Charge transfer with three strictly correlated electrons on 7 sites of a square lattice

A finite lattice model has three electrons, at most two per site. The sites are A (0,0), B (0,1), C (4,0), D (5,0), E (4,1), F (5,1), G (4,2):

  A       C D
  B       E F
          G

The softened Coulomb pair energy 500/√(r² + 9) is rounded to w = 158, 151, 139, 134, 100, 98, 93, 86, 85 at squared distances r² = 1, 2, 4, 5, 16, 17, 20, 25, 26. A pair on one site has w = 167. For 0 ≤ x ≤ 0.55 the mean occupations are ρ = A x, B x, C 0.35, D 0.55 − x, E 0.45, F 1.3 − x, G 0.35. A plan is a mixture of configurations (lists of occupied sites) with these means, and V(x) is the least mean repulsion of any plan.

The pair energies are
    A   B   C   D   E   F   G
A 167 158 100  86  98  85  93
B     167  98  85 100  86  98
C         167 158 158 151 139
D             167 151 158 134
E                 167 158 158
F                     167 151
G                         167

Lower bounds. For a potential u on the sites, let c be the least of repulsion minus summed u over the 77 configurations. Averaging over a plan gives V(x) ≥ c + Σ u_i ρ_i(x), a line of slope u_A + u_B − u_D − u_F. Each u below is optimal at the stated x, and a configuration that attains c is in brackets.
1. At x = 0, u = (0, 2, 132, 134, 146, 150, 122) has c = 337 − 300 = 37 (AFF) and Σuρ = 423.3 − 282x, so V ≥ 460.3 − 282x.
2. At x = 0.55, u = (13, 16, 19, 0, 28, 16, 16) has c = 329 − 45 = 284 (ABF) and Σuρ = 45.65 + 13x, so V ≥ 329.65 + 13x.
3. Lines 1 and 2 cross at x ≈ 0.44, where u = (0, 3, 112, 93, 121, 109, 109) has c = 332 − 221 = 111 (ACG) and Σuρ = 324.65 − 199x, so V ≥ 435.65 − 199x.
4. Lines 1 and 3 cross at x ≈ 0.30, where u = (0, 3, 126, 123, 138, 133, 112) has c = 341 − 271 = 70 (AEF) and Σuρ = 385.95 − 253x, so V ≥ 455.95 − 253x.
5. Lines 1 and 4 cross at x = 0.15, where u = (0, 2, 128, 128, 140, 138, 114) has c = 337 − 276 = 61 (AFF) and Σuρ = 397.5 − 264x, so V ≥ 458.5 − 264x.
6. Lines 3 and 4 cross at x ≈ 0.38, where u = (0, 3, 118, 112, 127, 122, 109) has c = 313 − 221 = 92 (ADG) and Σuρ = 356.8 − 231x, so V ≥ 448.8 − 231x.
7. Lines 4 and 5 cross at x ≈ 0.23, where u = (0, 2, 126, 124, 138, 134, 112) has c = 341 − 272 = 69 (AEF) and Σuρ = 387.8 − 256x, so V ≥ 456.8 − 256x.
8. Lines 3 and 6 cross at x ≈ 0.41, where u = (0, 3, 112, 100, 121, 116, 109) has c = 313 − 209 = 104 (ADG) and Σuρ = 337.6 − 213x, so V ≥ 441.6 − 213x.

Upper bounds. At both ends, and wherever the highest line changes, a plan attains it:
x = 0: 0.35 DEF + 0.2 CFF + 0.2 DFG + 0.15 CFG + 0.1 EFF costs 0.35·467 + 0.2·469 + 0.2·443 + 0.15·441 + 0.1·483 = 460.3.
Lines 1 and 5, x = 1.8/18 = 0.1: 0.45 DEF + 0.35 CFG + 0.1 AFF + 0.1 BFF costs 0.45·467 + 0.35·441 + 0.1·337 + 0.1·339 = 432.1.
Lines 5 and 7, x = 1.7/8 = 0.2125: 0.35 CFG + 0.225 DEE + 0.2125 AFF + 0.1125 BDF + 0.1 BFF costs 0.35·441 + 0.225·469 + 0.2125·337 + 0.1125·329 + 0.1·339 = 402.4.
Lines 7 and 4, x = 0.85/3 = 17/60: 0.35 CFG + 17/60 AEF + 11/60 BDF + 0.1 BFF + 1/12 DEE costs 0.35·441 + (17/60)·341 + (11/60)·329 + 0.1·339 + (1/12)·469 = 5764/15.
Lines 4 and 6, x = 7.15/22 = 0.325: 0.325 AEF + 0.325 CFG + 0.2 BDF + 0.125 BEF + 0.025 CDG costs 0.325·341 + 0.325·441 + 0.2·329 + 0.125·344 + 0.025·431 = 373.725.
Lines 6 and 8, x = 7.2/18 = 0.4: 0.25 AEF + 0.2 BEF + 0.2 CFG + 0.15 ADG + 0.15 BCF + 0.05 BFF costs 0.25·341 + 0.2·344 + 0.2·441 + 0.15·313 + 0.15·335 + 0.05·339 = 356.4.
Lines 8 and 3, x = 5.95/14 = 0.425: 0.225 AEF + 0.225 BEF + 0.2 BCF + 0.15 CFG + 0.125 ADG + 0.075 AFG costs 0.225·341 + 0.225·344 + 0.2·335 + 0.15·441 + 0.125·313 + 0.075·329 = 351.075.
Lines 3 and 2, x = 106/212 = 0.5: 0.3 AEF + 0.2 BCF + 0.15 AFG + 0.15 BCG + 0.15 BEF + 0.05 ADG costs 0.3·341 + 0.2·335 + 0.15·329 + 0.15·335 + 0.15·344 + 0.05·313 = 336.15.
x = 0.55: 0.35 AEF + 0.25 BCG + 0.1 ABF + 0.1 AFG + 0.1 BCF + 0.1 BEF costs 0.35·341 + 0.25·335 + 0.1·329 + 0.1·329 + 0.1·335 + 0.1·344 = 336.8.
Mixing neighbouring plans attains it in between, so V is exact throughout. Its greatest sag below its end-to-end chord is 14.08, and relative to that the largest gap was 86% with 2 lines, 30% with 3, 8.0% with 4 or 5 and 1.4% with 6 or 7.

At a kink two potentials are optimal, so their difference stops a combination of counts n from fluctuating:
x | slope | in every optimal plan
0.1 | −282 → −264 | 3n(AB) + n(C) − n(G) − 3n(F) = −3, and also n(CDF) = 2
0.2125 | −264 → −256 | n(AB) − n(DF) = −1
17/60 | −256 → −253 | n(B) − n(DF) = −1
0.325 | −253 → −231 | 11n(AB) + 8n(G) + 3n(C) = 11, and also n(ABC) = 1
0.4 | −231 → −213 | n(ABG) − n(D) = 1
0.425 | −213 → −199 | n(DF) = 1
0.5 | −199 → 13 | n(AB) = 1
For any bias b between −199 and 13, V(x) − bx is least at x = 0.5.